Rydberg blockade on a king's graph with vacancies (17 atoms), at detuning Δ = 0

17 atoms sit on a square grid of spacing 1 (dots are empty):
  .  1  2  .  3
  4  5  6  7  8
  9 10  . 11 12
 13 14 15 16 17
A radius of 1.6 blockades 39 pairs. No such pair may be doubly excited. In units of half the Rabi frequency, H = −Σ σˣᵢ − Δk on the allowed configurations, where k counts excited atoms and Δ = 0. Bound the lowest energy E₀.

Bounds, including those on Hψ/ψ, ⟨k⟩ and the cliques' levels, are rounded outwards (lower ones down, upper ones up). Widths come from the printed bounds.

Keeping the blockade only inside the cliques {1,2,5,6}, {3,7,8}, {4}, {9,10,13,14}, {11,12,16,17}, {15} enlarges the space, which can only lower the energy. Each clique is then a superatom whose drive grows as √size, with lowest level −√4 = −2, −√3 > −1.733 and −√1 = −1, so E₀ ≥ −3×2 − 1.733 − 2×1 = −9.733.

Off-diagonal elements are ≤ 0, so E₀ ≥ min Hψ/ψ for any ψ > 0 (Barta). The N(k) configurations with k excitations leave at most F(k) atoms free to be excited. Take ψ = 0.59ᵏ. Then Hψ/ψ (last column) is lowest for an excited set that leaves the most free:
k | N | such a set | its free atoms | F | −k/0.59 − 0.59F ≥
0 | 1 | {} | {1…17} | 17 | −10.03
1 | 17 | {3} | {1,2,4,5,6,9…17} | 14 | −9.96
2 | 97 | {2,3} | {4,9…17} | 10 | −9.29
3 | 224 | {13,15,17} | {1…8} | 8 | −9.81
4 | 208 | {2,3,4,13} | {11,12,15,16,17} | 5 | −9.73
5 | 64 | {2,3,4,13,15} | {12,17} | 2 | −9.66
6 | 6 | {2,3,4,12,13,15} | {} | 0 | −10.17
So this ψ gives E₀ ≥ −10.17. From above, ψ = 0.5ᵏ weights the rows by N×0.25ᵏ ≈ 1, 4.25, 6.06, 3.50, 0.813, 0.0625, 0.00146. The unrounded weights give ⟨k⟩ ≥ 1.940, so E₀ ≤ −(2/0.5)⟨k⟩ ≤ −7.76.

Now let ψ be any function of k. Barta gives E₀ ≥ −9.67 if every ratio r(k) = ψ(k+1)/ψ(k) has F(k)r(k) ≤ 9.67 − k/r(k−1). Rounding each down:
  r(0) = 9.67/17 → 0.5688
  r(1) = (9.67 − 1/0.5688)/14 → 0.5651
  r(2) = (9.67 − 2/0.5651)/10 → 0.613
  r(3) = (9.67 − 3/0.613)/8 → 0.597
  r(4) = (9.67 − 4/0.597)/5 → 0.5939
  r(5) = (9.67 − 5/0.5939)/2 → 0.6255
and finally 9.67 − 6/0.6255 ≈ 0.078 ≥ 0. This is a tridiagonal eigenproblem with squared off-diagonals (k+1)F(k) = 17, 28, 30, 32, 25, 12. Rayleigh's upper bound replaces F(k) by its mean (k+1)N(k+1)/N(k), giving 17, 2²×97/17 ≈ 22.8, 3²×224/97 ≈ 20.8, 4²×208/224 ≈ 14.9, 5²×64/208 ≈ 7.69, 6²×6/64 ≈ 3.38.

Barta's and Rayleigh's bounds, each optimized separately, with parameters counted after symmetry and widths relative to the 8.0412 that driving provably gains:
  ψ(k), from the two tridiagonal eigenvalues (6 parameters): [−9.6689, −7.7899], 23%
  a factor per excited atom (17 parameters): [−9.1761, −8.0102], 14%
  × a function of k (22 parameters): [−8.7095, −8.0183], 8.6%
  × a factor per free atom (36 parameters, 0.1 s): [−8.1541, −8.0398], 1.4%
  × pair factors at distance 2 in the blockade graph (72 parameters, 0.7 s): [−8.1147, −8.0403], 0.93%
  eigenvector (all 617 configurations): [−8.0413, −8.0412]

Elsewhere ψ(k) gives [−3.64, −3.35] at Δ = −4, [−17.10, −14.02] at Δ = 2 and [−120.61, −120.16] at Δ = 20. For large Δ the ends approach −6Δ − 12/Δ and −6Δ − 3.38/Δ.